Lower bounds from spin-reflection positivity for a C₁₀H₁₀ hydrocarbon with one square in the Pariser–Parr–Pople model

The molecule is C₁₀H₁₀, with the SMILES C=CC(=C)C1=CC(C=C)=C1. Its 10 carbons, numbered in that order, have one π orbital each, and the 10 bonds are 1–2–3–4, 5–6–7–8–9, 3–5, 5–10 and 7–10. The Hamiltonian is H = −Σ tᵢⱼhᵢⱼ + U Σ nᵢ↑nᵢ↓ + Σ Vᵢⱼ(nᵢ − 1)(nⱼ − 1), where hᵢⱼ = Σσ (c†ᵢσ cⱼσ + h.c.) hops along a bond. The hopping tᵢⱼ is 2.6 eV on 1–2, 3–4 and 8–9, 2.2 eV on 2–3, 3–5 and 7–8, and 2.4 eV on the other bonds, with U = 11.13 eV. The geometry is idealized as flat, with bonds of 1.4 Å, regular rings, radial bonds from the rings and 120° angles in the chains; 1–2–3–5, 2–3–5–6 and 10–7–8–9 are trans. The last sum has each pair of atoms once. At r Å apart, Vᵢⱼ is the Mataga–Nishimoto form U/(1 + Ur/14.4) rounded to 0.01 eV, which at the shortest distances gives 5.35 eV at 1.40 Å, 4.40 eV at 1.98 Å and 3.87 eV at 2.425 Å.

E(M) is the lowest energy of this finite lattice model with 10 π electrons and Sᶻ = M, that is, with total spin at least M. We certify these energies and the spin gap.

Bounds are rounded outwards (lower ones down, upper ones up), unless marked ≈. Differences and percentages come from the printed numbers, and errors marked < are rounded up.

Atoms 1, 3, 6, 8 and 10 form one sublattice, against five in the other, and we start from half the difference, M = 0. Exchange particles and holes for the down spins, with a sign on one sublattice. A state becomes a 252×252 matrix W, indexed by the occupations a of five up electrons and b of five down holes. H acts as L(W) = TW + WT + D∘W, where T is the spinless hopping, ∘ multiplies entries, and D(a, b) = ½Σᵢⱼ Vᵢⱼ(aᵢ − bᵢ)(aⱼ − bⱼ) with Vᵢᵢ = 11.13 eV. Moving one electron from atom 1 to 2 costs D = 11.13 − 5.35 = 5.78 eV. The matrix V has no eigenvalue below 4.52 eV, so the cross term −a·Vb is minus a Gram matrix.

Replacing a Hermitian W by |W| can't raise that term and changes no other, so some lowest state has W₀ ⪰ 0 (Lieb). If W ≻ 0 and L(W) ⪰ eW, then E(0) tr(W₀W) = tr(W₀L(W)) ≥ e tr(W₀W). This matrix form of Barta's bound needs only 252×252 factorizations for 63,504 amplitudes. The Hückel levels are ±5.516, ±4.074, ±2.767, ±1.777 and 0 (twice) eV. W = 1 has L(W) = 2T, so the lowest five give e ≈ 2×(−14.134) = −28.268 eV. The best determinant found gives −15.55436 eV and a converged Lanczos vector −17.58065 eV. Errors below are measured from the latter, as shares of the correlation energy between the two, 2.02629 eV.

The matrix exp(−βT) is a projected spin-density-wave state, and multiplying its entries by exp(−gD), a Jastrow factor, keeps it positive (β and g are in 1/eV). With tr W² = 1 and δ = 10⁻⁷ added to the diagonal, the largest e and the Rayleigh quotient bracket E(0) (a dash is below −100):

β | g = 0 | g = 0.02 | g = 0.05 | g = 0.07 | g = 0.1
0.15 | [−20.6, −13.1] | [−21.1, −12.3] | [−21.9, −11.1] | [−22.4, −10.2] | [−23.1, −9.0]
0.3 | [−63, −16.0] | [−25.2, −16.0] | [−19.1, −15.5] | [−19.6, −15.0] | [−20.6, −13.9]
0.4 | [–, −16.0] | [−53, −16.4] | [−18.9, −16.58] | [−18.7, −16.3] | [−19.7, −15.5]
0.7 | [–, −15.0] | [–, −16.1] | [−36, −17.05] | [−22.5, −17.26] | [−19.6, −17.02]
1.5 | [–, −14.2] | [–, −15.5] | [−59, −16.80] | [−41, −17.22] | [−31, −17.25]
3 | [–, −14.1] | [–, −15.4] | [−72, −16.71] | [−57, −17.16] | [−46, −17.22]

The best lower bound here, at β = 0.4 and g = 0.07, errs by 55%, and the best upper bound, at β = 0.7 and g = 0.07, by 16%. Lanczos vectors grown from W = 1 needn't be positive, so δ is tuned for their lower bounds.

steps | least eigenvalue of W | δ | E(0) ≥ | error | E(0) ≤ | error
4 | −0.03 | 0.1 | −21.15 | 176% | −14.990 | 128%
8 | −0.01 | 0.1 | −20.02 | 120% | −17.304 | 14%
12 | −0.006 | 0.03 | −20.96 | 167% | −17.567 | 0.67%
16 | −3×10⁻⁴ | 0.003 | −19.35 | 87% | −17.57999 | 0.033%
24 | −10⁻⁵ | 3×10⁻⁴ | −17.82 | 12% | −17.58065 | <0.0005%
32 | −7×10⁻⁷ | 10⁻⁵ | −17.5872 | 0.32% | −17.58065 | <0.0005%

After 84 Lanczos steps, W's eigenvalues begin 0.622, 0.622, 0.176, 0.175 and 0.159. With δ = 10⁻⁹ it proves −17.58066 ≤ E(0) ≤ −17.58065 eV, in 0.5 s. Other sectors go the same way.

M | size of W | free electrons | E(M) ≥ | E(M) ≤ | E(M) − E(M − 1)
0 | 252 | −28.268 | −17.5807 | −17.5806 | –
1 | 210 | −28.268 | −17.1571 | −17.1570 | [0.4235, 0.4237]
2 | 120 | −24.714 | −14.8494 | −14.8493 | [2.3076, 2.3078]
3 | 45 | −19.180 | −11.5172 | −11.5171 | [3.3321, 3.3323]
4 | 10 | −11.032 | −6.6262 | −6.6261 | [4.8909, 4.8911]
5 | 1 | 0.000 | 0.0000 | 0.0000 | [6.6261, 6.6262]

So the ground state is a singlet, and the lowest state of higher spin is 0.4235 to 0.4237 eV above it, against 0.000 eV for free electrons.